Certifying the spin gap of a C₁₁H₁₁ anion with one hexagon in the Hubbard model

The neutral parent is C₁₁H₁₁, with the SMILES [CH2]C(=CC=C)c1ccccc1. Its 11 carbons, numbered in that order, have one π orbital each, and the 11 bonds are 1–2–3–4–5, 6–7–8–9–10–11, 2–6 and 6–11. The Hamiltonian is H = −t Σ hᵢⱼ + U Σ nᵢ↑nᵢ↓, where hᵢⱼ = Σσ (c†ᵢσ cⱼσ + h.c.) hops along a bond. Here t = 1 and U = 2, so energies are in units of t.

For 12 π electrons in this finite lattice model, E(S) is the lowest energy with total spin S. Which spin lies lowest, and by how much?

Bounds are rounded outwards (lower ones down, upper ones up). Gaps and percentages come from the rounded numbers.

The Hückel levels are ±2.222, ±1.732, ±1.240, ±1, ±0.726 and 0, so 12 free electrons close a shell below a gap of 0.726. Atom by atom, the frontier orbitals are (0.58, 0, −0.58, 0, 0.58, 0, 0, 0, 0, 0, 0) at 0 and (0.46, −0.33, 0.15, 0.22, −0.31, −0.36, 0.30, 0.15, −0.40, 0.15, 0.30) at 0.726. The table has the first four of the six possible spins.

S | multiplets | free electrons | E(S) ≤ (Lanczos vector)
0 | 60,984 | −13.84 | −7.944
1 | 98,010 | −13.11 | −7.586
2 | 45,375 | −11.39 | −6.259
3 | 8,470 | −9.15 | −4.783

The trial states suggest Δ = E(1) − E(0) ≈ 0.358, but a positive lower bound on Δ needs a lower bound on E(1) above −7.944. We minimize ⟨H⟩ over moments for which ⟨A†B⟩ is a positive semidefinite matrix, and verify the dual solution in interval arithmetic. The sector enters as ⟨A†Z⟩ = 0 for Z = Σnᵢ − 12 and the total Sᶻ − S and S⁺, which annihilate a multiplet's top state. Moments are averaged over the symmetry (7↔11, 8↔10). Rung 0 draws A and B from 1, cᵢσ, nᵢ, nᵢ↑nᵢ↓, cᵢ↑cᵢ↓ and the spins Sᵢ, and each later rung adds a family, all together with adjoints, spin-rotated images and i ↔ j.

rung | added | moments | seconds | E(0) ≥ | E(1) ≥ | Δ ≥ | Δ ≤
0 | – | 289 and 528 | 0.7 | −11.840 | −11.114 | −3.170 | 4.254
1 | nᵢ↓cᵢ↑ on the 11 atoms | 404 and 758 | 1.1 | −8.508 | −8.135 | −0.191 | 0.922
2 | Sᶻᵢcⱼ↑ + S⁻ᵢcⱼ↓ on the 11 bonds | 777 and 1530 | 4.9 | −8.177 | −7.833 | 0.111 | 0.591
3 | Sᶻᵢcₖ↑ + S⁻ᵢcₖ↓ on the 13 pairs i, k two bonds apart | 1459 and 3041 | 27 | −8.076 | −7.775 | 0.169 | 0.490
4 | c†ᵢσ cⱼσ′ and cᵢσ cⱼσ′ on the 11 bonds | 1817 and 3993 | 47 | −8.072 | −7.768 | 0.176 | 0.486

Rung 2 is the first to prove Δ > 0, and the last bracket is 87% as wide as the expected gap. For the other spins, rung 1 without the condition on S⁺ gives E(S) ≥ −7.015 for all S ≥ 2. So the ground state is a singlet, and these bounds put every other spin at least 0.176 higher. The differences of each rung's two lower bounds, 0.373, 0.344, 0.301 and 0.304 from rung 1 on, are only estimates. At rung 2, a rotation-invariant mixture with only ⟨S²⟩ ≥ 2 has 777 moments and gives E(1) ≥ −8.177, a loss of 0.344. Keeping Sᶻ = 1 but dropping the condition on S⁺ gives −7.833, with no loss at these digits.

Some uncertified moments at rung 4, beside the symmetry-averaged trial states', are:

moment | S = 0, optimum | S = 0, trial | S = 1, optimum | S = 1, trial
⟨Sᶻ₁⟩ | 0.000 | 0.000 | 0.306 | 0.340
⟨Sᶻ₂⟩ | 0.000 | 0.000 | 0.015 | 0.009
⟨Sᶻ₃⟩ | 0.000 | 0.000 | 0.171 | 0.197
⟨Sᶻ₄⟩ | 0.000 | 0.000 | −0.017 | −0.039
⟨Sᶻ₅⟩ | 0.000 | 0.000 | 0.234 | 0.252
⟨Sᶻ₆⟩ | 0.000 | 0.000 | 0.056 | 0.066
⟨Sᶻ₇⟩ | 0.000 | 0.000 | 0.061 | 0.049
⟨Sᶻ₈⟩ | 0.000 | 0.000 | 0.013 | −0.013
⟨h₁₂⟩ | 1.296 | 1.332 | 1.051 | 1.012
⟨h₂₃⟩ | 1.029 | 1.041 | 1.002 | 0.968
⟨h₂₆⟩ | 0.775 | 0.727 | 0.930 | 0.985
⟨h₃₄⟩ | 1.135 | 1.117 | 1.169 | 1.168
⟨h₄₅⟩ | 1.423 | 1.457 | 1.295 | 1.322
⟨h₆₇⟩ | 1.144 | 1.177 | 1.008 | 0.979
⟨h₇₈⟩ | 1.278 | 1.282 | 1.285 | 1.360
⟨h₈₉⟩ | 1.228 | 1.250 | 1.150 | 1.149
electrons per orbital at 0.000 | 1.771 | 1.901 | 1.055 | 1.009
electrons per orbital at 0.726 | 0.226 | 0.133 | 0.856 | 1.012
electrons per orbital at 1.000 | 0.096 | 0.066 | 0.177 | 0.072
electrons per orbital at 1.240 | 0.082 | 0.071 | 0.111 | 0.074

For other values of U the first rungs give these lower bounds on Δ.

U | E(0) ≤ | E(1) ≤ | difference | rung 1 | rung 2
1 | −10.701 | −10.177 | 0.524 | 0.336 | 0.442
4 | −3.463 | −3.338 | 0.125 | −1.031 | −0.444
8 | 2.840 | 2.829 | −0.011 | −1.657 | −0.835
16 | 12.273 | 12.248 | −0.025 | −1.839 | −0.883